The spin of six strongly repelling electrons on a seven-site cluster with 11 bonds

The seven sites have one orbital each, and the 11 bonds are 1–2–3–4–5–6, 1–3, 1–6, 3–5, 3–6, 3–7 and 5–7. The Hamiltonian is H = −t Σ hᵢⱼ + U Σ nᵢ↑nᵢ↓, where hᵢⱼ = Σσ (c†ᵢσ cⱼσ + h.c.) hops along a bond. Here t = −1, so energies are in units of |t|.

This finite Hubbard model holds six electrons, and E(S) is its lowest energy with total spin S. Which spin does the ground state have at large U, and from which U on can that be proved?

Each U that suffices for the proof is rounded up, as are bounds marked ≤, and any U up to which a trial state wins is rounded down. Ratios and percentages come from the printed numbers.

The one-electron levels are −2.13668, −1.54117, −1.14623, 0, 0.12720, 1.18677 and 3.51012. The fully polarized state fills the lowest six, for an energy of −3.5101 at any U. There is one hole, and the product of the matrix elements −t is positive around every loop, so Nagaoka's theorem puts that state among the lowest at U = ∞. Let T be the hopping, P project on states with no doubly occupied site, and Q = 1 − P. At U = ∞ only PTP is left.

S | multiplets in P | in Q | lowest of T | lowest of PTP
0 | 35 | 455 | −9.6482 | −3.2760
1 | 63 | 525 | −8.5019 | −3.3784
2 | 35 | 105 | −6.8336 | −3.4521
3 | 7 | 0 | −3.5101 | −3.5101

The septet wins at U = ∞, and since that state feels no repulsion, its energy E* ≈ −3.5101 is an upper bound at every U. For another spin, let γ be the height of PTP above E*, and κ the depth of T below E*, so that Q(H − E*)Q ≥ U − κ. With B = QTP, the Schur complement shows that this spin lies above E* once U > κ + ‖B(PTP − E*)⁻¹B†‖, and more crudely once U > κ + ‖B‖²/γ. For S = 2 the crude value is about 3.3235 + 16.83/0.0580. Keeping all of QHQ gives the exact U at which the spin passes E*. Each value is rounded up and verified (0.3 s in all), and covers every larger U.

S | κ | γ | ‖B‖² | U that suffices: crude | with the resolvent | with all of QHQ
0 | 6.1381 | 0.2341 | 22.92 | 105 | 46.6 | 39.2
1 | 4.9918 | 0.1317 | 22.96 | 180 | 56.6 | 50.3
2 | 3.3235 | 0.0580 | 16.83 | 294 | 66 | 61.3

So the ground state is a septet for every U ≥ 61.3. The crude test asks for 4.8 times that, and the resolvent for 1.08 times. Trial states show where full polarization fails. Moving the top electron to the lowest orbital with its spin reversed gains 3.3235, and costs U times the double occupancy Σ⟨nᵢ↑⟩⟨nᵢ↓⟩ = 0.576×0.012 + 0.686×0.083 + 0.679×0.257 + 2×0.802×0.161 + 0.617×0.122 + 0.839×0.204 ≈ 0.743. A Gutzwiller factor g on the doubly occupied amplitudes trades one for the other.

g | ⟨T⟩ − E* ≤ | double occupancy ≤ | beats E* for U <
1 | −3.3234 | 0.74274 | 4.47
0.7 | −3.1489 | 0.58587 | 5.37
0.5 | −2.6435 | 0.41921 | 6.30
0.3 | −1.5022 | 0.20625 | 7.28
0.2 | −0.6369 | 0.10353 | 6.15
0.1 | 0.3629 | 0.02807 | never

The best state with one reversed spin beats E* up to U = 61.2. The threshold for full polarization therefore lies between 61.2 and 61.3. The table's best Gutzwiller state gets to 12% of the latter. Uncertified values of E(S) − E*, for the spins that depend on U, are:

U | S = 0 | S = 1 | S = 2
2 | −3.670 | −3.078 | −2.013
5 | −1.722 | −1.543 | −0.872
10 | −0.692 | −0.628 | −0.337
20 | −0.220 | −0.202 | −0.127
50 | 0.051 | −0.001 | −0.013
100 | 0.142 | 0.066 | 0.023
200 | 0.188 | 0.099 | 0.040

Other electron numbers N < 7 go the same way.

N | E* | other S | κ | γ | ‖B‖² | U with the resolvent | with all of QHQ
2 | −3.7117 (S = 0) | 1 | −0.0339 | 0.0339 | 0.00 | 0 | 0
3 | −4.8241 (S = 3/2) | 1/2 | 0.9904 | 0.0590 | 16.86 | 40.9 | 36.6
4 | −4.9669 (S = 1) | 0 | 2.3888 | 0.4056 | 21.86 | 17.4 | 12.3
4 | the same | 2 | −0.1428 | 0.1428 | 0.00 | 0 | 0
5 | −4.6969 (S = 5/2) | 1/2 | 3.8050 | 0.2543 | 22.31 | 37.3 | 31.6
5 | the same | 3/2 | 2.2639 | 0.0692 | 17.59 | 73.8 | 69.6